The vertical singlet–triplet gap of 1H-indazole, by partitioning

1H-Indazole, C₇H₆N₂, has the SMILES c1ccc2[nH]ncc2c1, whose order numbers its heavy atoms. It is held planar, with these (y, z) in Å: C1 (−0.71, 1.87), C2 (0.71, 1.86), C3 (1.43, 0.68), C4 (0.70, −0.52), N5 (1.08, −1.83), N6 (0.02, −2.69), C7 (−1.06, −1.92), C8 (−0.72, −0.53), C9 (−1.43, 0.68). Hydrogens lie on the outer bisectors, with C–H = 1.09 Å and N–H = 1.01 Å. Ĥ is the Coulomb Hamiltonian of 8 of its 10 valence π electrons (54 electrons in all are frozen) in 8 orbitals: π₂² π₃² π₄² π₅² of Hartree–Fock (RHF) in 6-31G, and the 4 virtual π combinations closest to the STO-3G space. Its rounded integrals define a finite-basis problem, not the continuum one. Energies are in mEh, with totals counted from E(RHF) = −377.288 Eh. The Fock levels are π₂ −484 (20% each on C1 and C2), π₃ −410 (27% on C7), π₄ −325 (24% on C8), π₅ −308 (23% on C3), π₆ 174, π₇ 241, π₈ 307 (31% on C7) and π₉ 460 (21% on C8). Percentages are uncertified weights of orbitals on atoms and, below, of vectors in excitations i → a of the RHF determinant (only the largest are listed). The active orbitals are then relaxed to minimize the mean energy of the two states below (CASSCF), and keep their names.

Bound G = E(triplet) − E(singlet) between the lowest states of each spin in these orbitals (labels in Cs), from growing sets of perturbatively selected configurations. Bounds are rounded outwards. Widths are taken from the printed bounds; other table entries, intermediate steps and diagnostics use unrounded values.

As an exception, the bounds on G come from the printed bounds on the two energies. The Ritz bound U is rounded up.

Each set starts from the heaviest configuration in its spin's lowest state, as found by an untimed diagonalization. The kept configurations give a Ritz bound U, with residual r. Replacing Ĥ's block among the others by anything smaller gives a lower bound, as a small Schur complement. Two choices are a flat floor q, and a scaled diagonal U + κ(D − U), with D each configuration's mean energy. The best q and κ are found from that whole block, and proved by Cholesky factorizations. For small r, the scaled bound is usually about U − e₂/κ, where e₂ = Σr²/(D − U) is the second-order correction.

The singlet (1764 ¹A′ states) starts from RHF's occupations. Its largest second-order terms are 10.8 (π₄ π₅ → π₆ π₇), 5.81 (π₃ π₅ → π₆ π₈) and 5.12 (π₄² → π₆²). With a residual norm of 251.77 and q = 93, the flat bound is 47.42 − √(45.58² + 251.77²) ≈ −208.5.
kept | ms | U | ‖r‖ | q | flat bound | e₂ | κ | scaled bound | state that limits κ
1 | 1800 | 1.9 | 252 | 93 | −208.5 | 84.4 | 0.19 | −186.7 | 20% π₄ → π₆
7 | 1600 | −22.0 | 222 | 95 | −197.1 | 57.1 | 0.23 | −167.4 | 19% π₄ → π₆
28 | 1600 | −52.9 | 174 | 112 | −175.0 | 29.9 | 0.30 | −137.0 | 17% π₄ → π₆
107 | 1500 | −81.5 | 100 | 166 | −131.9 | 7.06 | 0.45 | −99.5 | 17% π₄ → π₆
312 | 1500 | −87.0 | 67.7 | 235 | −106.2 | 2.83 | 0.53 | −93.1 | 1.7% π₃ π₅² → π₆² π₇
794 | 3000 | −89.80 | 30.8 | 264 | −93.51 | 0.525 | 0.65 | −90.69 | 2.1% π₃² π₄ → π₆ π₉²
With 312 kept, the scaled bound is 2.7 under the uncertified −90.397, and the flat one 16. Plain U − e₂ is no bound: with 1 kept it gives −82.5, above that −90.397.

The triplet (2352 ³A′ states) starts from π₅ → π₆. Left outside is a state that is 65% π₄ → π₆, too low for a useful κ. With a residual norm of 247.73 and q = 75, the flat bound is 124.88 − √(49.88² + 247.73²) ≈ −127.9.
kept | ms | U | ‖r‖ | q | flat bound | e₂ | κ | scaled bound | state that limits κ
1 | 1800 | 174.8 | 248 | 75 | −127.9 | – | – | – | 65% π₄ → π₆
8 | 1800 | 138.8 | 239 | 129 | −111.7 | – | – | – | 63% π₄ → π₇
33 | 3900 | 105.1 | 208 | 149 | −97.0 | 51.6 | 0.14 | −61.9 | 36% π₃ → π₆
133 | 3400 | 71.0 | 156 | 177 | −67.9 | 23.7 | 0.31 | −3.5 | 47% π₃ → π₆
399 | 4000 | 50.8 | 104 | 271 | −14.0 | 8.34 | 0.49 | 30.3 | 1.9% π₃ π₄² π₅ → π₇² π₈²
1060 | 6600 | 42.5 | 54.8 | 630 | 36.5 | 1.85 | 0.63 | 39.2 | 2.0% π₃ π₄² π₅ → π₇² π₈²
With 399 kept, the scaled bound is 10 under the uncertified 40.335, and the flat one 54. Plain U − e₂ is no bound: with 33 kept it gives 53.5, above that 40.335. Ignoring the signs outside the kept 399, as Gershgorin's discs do, would cut κ from 0.49 to −1.53.

Row by row, with the better lower bound, G lies in [−129.8, 361.5], [−89.7, 306.2], [−9.0, 242.1], [78.0, 170.5], [117.3, 143.9] and [129.00, 133.19]. The last is [3.51, 3.63] eV, with a width of 3.2% of the uncertified |G| = 130.7 mEh. In this space the singlet is lower, as row 4 is the first to show.